The muonic molecule ppμ with rounded masses: a lower bound from the local energy, built term by term

Particles 1, 2 and 3 move with masses 9, 9 and 1 and charges 1, 1 and −1, and their centre of mass is at rest. The distances of 1 and 2 from 3 are a and b, and from each other u. Throughout, ∇² stands for Σ∇ᵢ²/mᵢ and ∇f·∇g for Σ∇ᵢf·∇ᵢg/mᵢ, summed over the moving particles. E is the ground-state energy. In units with ħ = 1, in which the Coulomb energy of unit charges at unit distance is 1,
  H = −∇²/2 + V, with V = −1/a − 1/b + 1/u.
A large variational calculation gives E ≈ −0.495249 (computed), and the continuum starts at −0.45. The task is to prove a lower bound without a basis set.

Use Hylleraas's coordinates s = a + b, t = a − b and u. Let p = ab, and let c = (a² + b² − u²)/(2ab) be the cosine of the angle at 3. So V = 1/u − s/p, and the configurations are |t| ≤ u ≤ s. The lowest state is unique and has no nodes, so it is a function of s, t and u that is even in t. With Δ = ∇²,
  |∇s|² = 20/9 + 2c, |∇t|² = 20/9 − 2c, |∇u|² = 2/9, ∇s·∇t = 0, ∇s·∇u = s(1 − c)/(9u), ∇t·∇u = t(1 + c)/(9u), Δs = 20s/(9p), Δt = −20t/(9p), Δu = 4/(9u).

The local energy of φ = exp(−S) is
  W = Hφ/φ = V + ΔS/2 − |∇S|²/2.
For any state ψ of this form, integration by parts gives ⟨ψ|H − W|ψ⟩ = ∫|∇ψ − ψ∇φ/φ|²/2 ≥ 0, so E ≥ inf W (Barta's inequality). Here S must be finite inside the region. It may have cusps, but no kink across a surface, which would add a delta function to W. W is concave in the coefficients of S, so optimizing them is a convex problem with one constraint for each configuration, and only a few constraints are active. Adding a multiple of f to S changes W at the rate Δf/2 − ∇S·∇f. It can raise the best bound by at most its coefficient times the sum of these rates, weighted by the active constraints' Lagrange multipliers. Limits are for ε → 0⁺. Where W diverges, the constraint is that its leading coefficient is not negative, and the rates are those of that coefficient. The rates use the printed coefficients. Multipliers and optimized values are only computed. The multipliers add up to 1, apart from those where W diverges, and negligible ones are left out. “Proved” means that W ≥ the bound, with its denominators cleared, was verified rigorously for all configurations by Bernstein subdivision. Proved bounds are rounded down, and the gaps and their percentages come from the bounds and E as printed.

Start with S = αs + βu, for which
  W = (2β + 9)/(9u) − 10α²/9 − β²/9 − αβs(1 − c)/(9u) + (10α − 9)s/(9p) − α²c.
With β = 0 and α = 0.9, E ≥ −1.71 is proved, which leaves a gap of 1.2 to the computed E.
At the optimum, the active constraints are:
  (1) s = 2/ε, t = 1/ε, u = 1/ε (both far away, in line on the same side of 3): W → −19α²/9 − β²/9, multiplier 1
  (2) s = 5 + ε, t = 5, u = 5 (particle 2 at 3, in line on the same side of 3): εW → 20α/9 − 2, multiplier 1.7

Each new term comes from a scan of simple ones, with constants sized from the variational wave function. Every candidate in turn is added, with all the coefficients roughly optimized, and one is picked by how much of the gap it closes, with a penalty for a long Δf. The other candidates shown are sampled afterwards, favouring those that gain, but leaving out any that beat it or nearly tie. Pairs of the candidates shown are tried too, though some may be skipped. A pair is kept only if it looks clearly better than those tried that include the term picked and have no tiny coefficient. The search also tries dropping a term that it added earlier, or changing any constant in it. These tries are reported only when they are adopted.

Round 1. About 45 candidates are tried for a term γf, including these:
  f = t⁴/s³, Δf = 8t²(10 − 9c)/(3s³) + 8t⁴(10 + 9c)/(3s⁵) − 140t⁴/(9s³p).
  f = u/(20 + s)², Δf = 4/(9u(20 + s)²) + 4s(c − 1)/(9u(20 + s)³) − 40su/(9p(20 + s)³) + 4u(10 + 9c)/(3(20 + s)⁴).
  f = t²u/s², Δf = 4t²(1 + 2c)/(9s²u) + 4u(10 − 9c)/(9s²) + 4t²u(10 + 9c)/(3s⁴) − 80t²u/(9s²p).
  f = u², Δf = 4/3. It makes ε²W → −4γ²/9 at s = 1/ε, t = 0, u = 1/ε, so γ = 0.
With all the coefficients optimized again:
  f | rates at (1), (2) | weighted sum | best γ | bound
  t⁴/s³ | 0.71, −16 | −26 | −0.017 | −1.51
  u/(20 + s)² | 0, −0.0014 | −0.0024 | no gain (meaning under about 1% of what is left to gain)
  t²u/s² | 0.95, −8.9 | −14 | −0.055 | −1.44
Keep t²u/s², so that S = αs + βu + γt²u/s².
With γ = −0.06, β = 0.6 and α = 0.71, E ≥ −1.48 is proved, which leaves a gap of 0.98.
At the optimum, the active constraints are:
  (1) s = 1/ε² + 1/ε, t = 1/ε², u = 1/ε² (both far away, in line on the same side of 3): W → −19α²/9 + 76αγ/9 − β²/9 − 2βγ/3 − 85γ²/9, multiplier 1
  (2) s = 1.17ε, t = ε, u = ε (both at 3, in line on the same side of 3): the coefficient of 1/ε in W, multiplier 0.24

Round 2. About 45 candidates are tried for a term δf, including these:
  f = ln(10 + s²), Δf = 4(10 + 9c)/(9(10 + s²)) + 40s²/(9p(10 + s²)) − 8s²(10 + 9c)/(9(10 + s²)²).
  f = t⁴/(5 + s)³, Δf = 8t²(10 − 9c)/(3(5 + s)³) − 80t⁴/(9p(5 + s)³) − 20st⁴/(3p(5 + s)⁴) + 8t⁴(10 + 9c)/(3(5 + s)⁵).
  f = ln(30 + s²), Δf = 4(10 + 9c)/(9(30 + s²)) + 40s²/(9p(30 + s²)) − 8s²(10 + 9c)/(9(30 + s²)²).
  f = ln(10 + s + u), Δf = 4/(9u(10 + s + u)) + 20s/(9p(10 + s + u)) − 2(11 + 9c)/(9(10 + s + u)²) + 2s(c − 1)/(9u(10 + s + u)²).
  f = u³/(2 + s)², Δf = 8u/(3(2 + s)²) + 4su(c − 1)/(3(2 + s)³) − 40su³/(9p(2 + s)³) + 4u³(10 + 9c)/(3(2 + s)⁴).
With all the coefficients optimized again:
  f | rates at (1), (2) | weighted sum | best δ | bound
  ln(10 + s²) | 0, 0 | 0 | no gain
  t⁴/(5 + s)³ | 10, 0 | 10 | 0.0057 | −1.38
  ln(30 + s²) | 0, 0 | 0 | no gain
  ln(10 + s + u) | 0, 1.4 | 0.34 | 9.1 | −1.09
  u³/(2 + s)² | 6.7, 0 | 6.7 | 0.13 | −1.21
Keep ln(10 + s + u), so that S = αs + βu + γt²u/s² + δ ln(10 + s + u).
With δ = 9, γ = −0.26, β = 0.3 and α = −0.02, E ≥ −1.1 is proved, which leaves a gap of 0.60.
At the optimum, the active constraints are:
  (1) s = 3.32, t = 2.38, u = 2.38 (in line on the same side of 3): multiplier 0.96
  (2) s = 0.5, t = 0, u = 0.5 (in line on opposite sides of 3): multiplier 0.04
Constraint (1) lies on u = t, where
  W = 8γt/(9s²) + 38γt³/(3s⁴) + (2β + 9)/(9t) + 2δ/(9t(10 + s + t)) + 40δs/(9(10 + s + t)(s² − t²)) − 20δ/(9(10 + s + t)²) + 4(10α − 9)s/(9(s² − t²)) − 160γt³/(9s²(s² − t²)) − (β + 3γt²/s² + δ/(10 + s + t))²/9 − 19(α − 2γt³/s³ + δ/(10 + s + t))²/9.

Round 3. About 40 candidates are tried for a term ηf, including these:
  f = t²/(10 + u)², Δf = 4(10 − 9c)/(9(10 + u)²) − 40t²/(9p(10 + u)²) − 8t²(2 + c)/(9u(10 + u)³) + 4t²/(3(10 + u)⁴).
  f = t²/(3 + s + u), Δf = 4(10 − 9c)/(9(3 + s + u)) − 40t²/(9p(3 + s + u)) − 4t²(2 + c)/(9u(3 + s + u)²) − 20st²/(9p(3 + s + u)²) + 4st²(1 − c)/(9u(3 + s + u)³) + 4t²(11 + 9c)/(9(3 + s + u)³).
  f = u²/s, Δf = 4(2 + c)/(9s) + 4u²(10 + 9c)/(9s³) − 20u²/(9sp).
  f = 1/(3 + s + u), Δf = −4/(9u(3 + s + u)²) − 20s/(9p(3 + s + u)²) + 4(11 + 9c)/(9(3 + s + u)³) + 4s(1 − c)/(9u(3 + s + u)³).
  f = ln(20 + a²) + ln(20 + b²), Δf = 20/(3(20 + a²)) − 40a²/(9(20 + a²)²) + 20/(3(20 + b²)) − 40b²/(9(20 + b²)²).
With all the coefficients optimized again:
  f | rates at (1), (2) | weighted sum | best η | bound
  t²/(10 + u)² | −0.064, 0.038 | −0.060 | −8.6 | −0.71
  t²/(3 + s + u) | −1.1, 1.1 | −1.0 | −0.50 | −0.66
  u²/s | 0.90, −8.4 | 0.53 | 0.21 | −1.02
  1/(3 + s + u) | 0.012, −0.52 | −0.0093 | −3.8 | −1.07
  ln(20 + a²) + ln(20 + b²) | −0.14, 0.32 | −0.12 | −2.6 | −0.92
Keep t²/(3 + s + u), so that S = αs + βu + γt²u/s² + δ ln(10 + s + u) + ηt²/(3 + s + u).
With η = −0.5, δ = 6.2, γ = −0.02, β = 0.1 and α = 0.2, E ≥ −0.663 is proved, which leaves a gap of 0.17.
At the optimum, the active constraints are:
  (1) s = 3.82, t = 2.6, u = 2.6 (in line on the same side of 3): multiplier 0.71
  (2) s = 1/ε² + 1/ε, t = 1/ε², u = 1/ε² + 1/ε (both far away, in line on opposite sides of 3): W → −α²/9 − 2αβ/9 + 2αγ/9 + αη/9 − β²/9 + 2βγ/9 + βη/9 − 77γ²/9 − 77γη/9 − 77η²/36, multiplier 0.18
  (3) s = 1/ε + 2, t = 1/ε, u = 1/ε + 2 (particle 1 far away, in line on opposite sides of 3): multiplier 0.11
  (4) s = ε + ε², t = ε, u = ε (both at 3, in line on the same side of 3): ε²W → 20α/9 − 80γ/9 + 2δ/9 − 2, multiplier 0.11
Constraint (3) lies on s = 1/ε + ℓ, t = 1/ε, u = 1/ε + ℓ for some ℓ, where
  W → (20α − 80γ − 25η − 18)/(9ℓ) − (α + β − γ − 0.5η)²/9 − 19(2γ + η)²/9.

Round 4. Try other constants in the term ln(10 + s + u), written as ln(k + s + u):
  k = 2: −0.615
  k = 5: −0.630
  k = 30: −0.716
  k = 50: −0.769
Keep k = 2, so that S = αs + βu + γt²u/s² + δ ln(2 + s + u) + ηt²/(3 + s + u).
With η = −0.6, δ = 1.6, γ = 0.04, β = −0.03 and α = 0.41, E ≥ −0.621 is proved, which leaves a gap of 0.13.
At the optimum, the active constraints are:
  (1) s = 3.46, t = 2.09, u = 2.29 (40° apart as seen from 3): multiplier 0.78
  (2) s = 1/ε² + 1/ε, t = 1/ε², u = 1/ε² + 1/ε (both far away, in line on opposite sides of 3): W → −α²/9 − 2αβ/9 + 2αγ/9 + αη/9 − β²/9 + 2βγ/9 + βη/9 − 77γ²/9 − 77γη/9 − 77η²/36, multiplier 0.22
  (3) s = 1.7 + ε, t = 1.7, u = 1.7 (particle 2 at 3, in line on the same side of 3): εW → 20α/9 − 80γ/9 + 100δ/243 − 12325η/9216 − 2, multiplier 0.14

Round 5. About 40 candidates are tried for a term ζf, including these:
  f = u/(2 + s), Δf = 4/(9u(2 + s)) + 2s(c − 1)/(9u(2 + s)²) − 20su/(9p(2 + s)²) + 4u(10 + 9c)/(9(2 + s)³).
  f = u²/s.
  f = t²/(1 + u)², Δf = 4(10 − 9c)/(9(1 + u)²) − 40t²/(9p(1 + u)²) − 8t²(2 + c)/(9u(1 + u)³) + 4t²/(3(1 + u)⁴).
  f = u/(5 + s)², Δf = 4/(9u(5 + s)²) + 4s(c − 1)/(9u(5 + s)³) − 40su/(9p(5 + s)³) + 4u(10 + 9c)/(3(5 + s)⁴).
With all the coefficients optimized again:
  f | rates at (1), (2), (3) | weighted sum | best ζ | bound
  u/(2 + s) | 0.092, 0, −0.28 | 0.033 | 0.67 | −0.601
  u²/s | 0.77, −0.14, −2.2 | 0.26 | 0.048 | −0.607
  t²/(1 + u)² | −0.39, 0, −1.0 | −0.44 | −0.21 | −0.587
  u/(5 + s)² | 0.0086, 0, −0.025 | 0.0032 | 6.8 | −0.601
Keep t²/(1 + u)², so that S = αs + βu + γt²u/s² + δ ln(2 + s + u) + ηt²/(3 + s + u) + ζt²/(1 + u)².
With ζ = −0.2, η = −0.5, δ = 1.2, γ = 0.038, β = 0.04 and α = 0.452, E ≥ −0.588 is proved, which leaves a gap of 0.093.

So far, S = 0.452s + 0.04u + 0.038t²u/s² + 1.2 ln(2 + s + u) − 0.5t²/(3 + s + u) − 0.2t²/(1 + u)²
gives E ≥ −0.588. The gap is 7.6% of the first one, and 200% of the binding energy. Optimized, all the terms give −0.587, and leaving out one that was added earlier would give:
  without t²u/s²: −0.607
  without ln(2 + s + u): −1.41
  without t²/(3 + s + u): −0.77

The search went further. Those steps are left out, as each gained little or was not proved, but they did lead to a better bound. The best one proved is E ≥ −0.576, which leaves a gap of 0.081, and comes from
  S = 0.37s + 0.02u + 0.023t²u/s² + 1.25 ln(2 + s + u) − 0.5t²/(3 + s + u) − 0.24t²/(1 + u)² + 0.3(ln(10 + a²) + ln(10 + b²)).